A renormalized lower bound for the spin-1 Ising chain with rhombic anisotropy and a field along z

Each site n ∈ ℤ has a spin Sₙ of length 1 (ħ = 1), and

H = Σₙ [−SˣₙSˣₙ₊₁ − 0.25 [(Sˣₙ)² − (Sʸₙ)²] − 2 Sᶻₙ].

Bound the ground-state energy per site, e, by consistent marginals that a matrix-product tensor compresses.

Bounds are rounded outwards (lower ones down, upper ones up). Gaps come from the printed numbers.

Take the matrix-product state with A(+) = [[10, 0], [0, 3]], A(0) = [[0, −4], [−4, 0]] and A(−) = [[1, 0], [0, 1]]. On the entries 11, 12, 22 of a symmetric M, its transfer map M → ΣAMAᵀ is [[101, 0, 16], [0, 47, 0], [16, 0, 10]], with leading eigenvalue (111 + √9305)/2 ≈ 103.73. Contracting with the fixed point [[0.854, 0], [0, 0.146]] (shown rounded) on both sides gives ⟨SˣₙSˣₙ₊₁⟩ = 0.19721, ⟨(Sˣₙ)² − (Sʸₙ)²⟩ = 0.18898 and ⟨Sᶻₙ⟩ = 0.92955, so e ≤ −2.1035. Bond dimension χ = 16 gives e ≤ −2.104751. The best product state found has −2.025475, which puts the correlation energy at about 0.079276. Gaps to −2.104751, in brackets below, are fractions of that.

Minimizing the energy over density matrices of a window whose left and right marginals agree gives e ≥ −2.181 on 2 sites (96%), −2.129 on 3 (31%), −2.1138 on 4 (11%) and −2.1087 on 5 (5.0%), the last in 1 s.

Beyond four sites, keep only ω = (1⊗W⊗1)ρ(1⊗W⊗1)ᵀ, of side 9χ², where W sends the inner spins to the product of their matrices: ++ → [[100, 0], [0, 9]], +0 → [[0, −40], [−12, 0]], +− → [[10, 0], [0, 3]], 0+ → [[0, −12], [−40, 0]], 00 → [[16, 0], [0, 16]], 0− → [[0, −4], [−4, 0]], −+ → [[10, 0], [0, 3]], −0 → [[0, −4], [−4, 0]], −− → [[1, 0], [0, 1]], and so on. If R and L multiply in one more spin's matrix on the right and on the left, the next length's ω′ ⪰ 0 has tr_right ω′ = (1⊗R)ω(1⊗R)ᵀ and tr_left ω′ = (L⊗1)ω(L⊗1)ᵀ. The state is also averaged over the rotation by π about z, which the four-site ρ must respect. The true state meets all these conditions whatever the tensor, so each entry below is a lower bound on e. A column ends when it stalls, closes the gap or grows costly.

sites | side of ρ | the tensor above | a χ = 3 tensor with energy −2.104677
6 | 729 | −2.1066 (2.3%), 0.1 s | −2.1066 (2.3%), 1 s
8 | 6561 | −2.10522 (0.59%), 0.2 s | −2.10521 (0.58%), 3 s
12 | 3¹² | −2.104831 (0.10%), 0.5 s | −2.104823 (0.091%), 6 s
16 | 3¹⁶ | −2.104810 (0.074%), 0.7 s | −2.104801 (0.063%), 11 s
24 | 3²⁴ | −2.104809 (0.073%), 1 s | −2.104799 (0.061%), 22 s
32 | 3³² | −2.104809 (0.073%), 2 s | not run

Compression leaves a gap of 0.000048 at best in this table, 82 times smaller than the 0.003949 of five full sites. A random χ = 2 tensor gives −2.1058 (1.3%) on 12 sites. Altogether −2.104799 ≤ e ≤ −2.104751. The lower bound comes from the table's entry for 24 sites and χ = 3, and the upper from the state with χ = 16, by separate certificates that are not printed.

uncertified mean | optimum on 24 sites, χ = 3 | a trial state of large χ
SˣₙSˣₙ₊₁ | 0.2047 | 0.2044
(Sˣₙ)² − (Sʸₙ)² | 0.1946 | 0.1945
Sᶻₙ | 0.9257 | 0.9259